A bulk donor with spin–orbit coupling along one axis, in a Zeeman field

In effective atomic units, H = ½p² + σ_yp_z − σ_z − 1/r, with Pauli matrices σ. Enclose E, the second level with L_z = m = 0 and even parity under z → −z combined with σ_z, in the 3D continuum.

Bounds, including intermediate ones, are rounded outwards (lower ones down, upper ones up). Gaps and percentages come from the printed numbers.

Without the attraction, H₀ has the lowest band ½p² − √(p_z² + 1²). At its minimum the spin lies along the field, and the energy is E₀ = −1.

Giving 0.19p² to the attraction puts its second level in this sector, n = 2, at −0.125/0.38. Then the band of H₀ − 0.19p² starts at −1²/1.24 − 0.62·1²/2 ≥ −1.1165. Together, E ≥ −1.4455.

To prove E ≥ ε, show that H − ε has at most one negative eigenvalue. For a share t of the kinetic energy, write H − ε = [t(p² + λ²)/2 − 1/r] + W. The bracket is diagonal in the Sturmians, which are Coulomb functions with the common exponent λ and ⟨1/r⟩ = 1. Its entries are tλn − 1, with n = radial nodes + ℓ + 1, so only the first few are negative. If W ≥ 0, then W ≥ WP(PWP)⁻¹PW for any projector P (Aronszajn), and with P on a few Sturmians that leaves a finite matrix.

Now P takes all Sturmians with n ≤ N. The upper bound is Rayleigh–Ritz's in the same shells, with its own λ, and both are checked in interval arithmetic.
N | functions | λ | t | lower | upper | gap/binding | seconds, given λ
2 | 3 | 1.4 | 0.29 | −1.35 | −1.125 | 1.2 | 0.01
3 | 6 | 0.95 | 0.33 | −1.234 | −1.174 | 0.31 | 0.01
5 | 15 | 0.95 | 0.297 | −1.1972 | −1.1915 | 0.029 | 0.01
7 | 28 | 0.95 | 0.29 | −1.19383 | −1.19338 | 0.0023 | 0.01
10 | 55 | 1.2 | 0.22 | −1.1935712 | −1.1935661 | 2.6e-5 | 0.01
14 | 105 | 1.2 | 0.22 | −1.193568843 | −1.193568829 | 7.2e-8 | 0.02
The binding energy obeys 0.193568829 ≤ E₀ − E ≤ 0.193568843, and relative gaps use its lower end. The earlier lower bound falls short of the best upper one by 130% (shared kinetic energy).

Keeping only the lowest angular momenta, at N = 10 and the same λ, with t searched afresh:
max ℓ | its weight in ψ at N = 14 (uncertified) | lower | upper
0 | 0.8267 | −1.35 | −1.124
1 | 0.0402 | −1.257 | −1.166
2 | 0.1071 | −1.233 | −1.182
3 | 0.0095 | −1.2013 | −1.1893
4 | 0.0141 | −1.1976 | −1.1921

The best Ritz function's moments (uncertified) are ⟨1/r⟩ ≈ 0.330, ⟨r⟩ ≈ 3.97, ⟨σ_yp_z⟩ ≈ −0.260 and ⟨σ_z⟩ ≈ 0.898.

Other levels, bounded the same way:
sector | level | lower | upper | level − E ≥ | ≤
m = 0, odd parity | 1 | −1.30149 | −1.30148 | −0.10793 | −0.10791
m = 1, even parity | 1 | −1.16658 | −1.16657 | 0.02698 | 0.02700
m = 1, odd parity | 1 | −1.11314 | −1.11313 | 0.08042 | 0.08044
m = 0, even parity | 1 | −1.65030 | −1.65029 | −0.45674 | −0.45672

Varying a factor on the coupling:
factor | E₀ | binding at least | at most
0.3 | −1 | 0.12824 | 0.12825
0.7 | −1 | 0.14741 | 0.14744
1 | −1 | 0.19356 | 0.19357
1.4 | −1513/1225 | 0.18252 | 0.18253
So the binding energy isn't monotonic in it.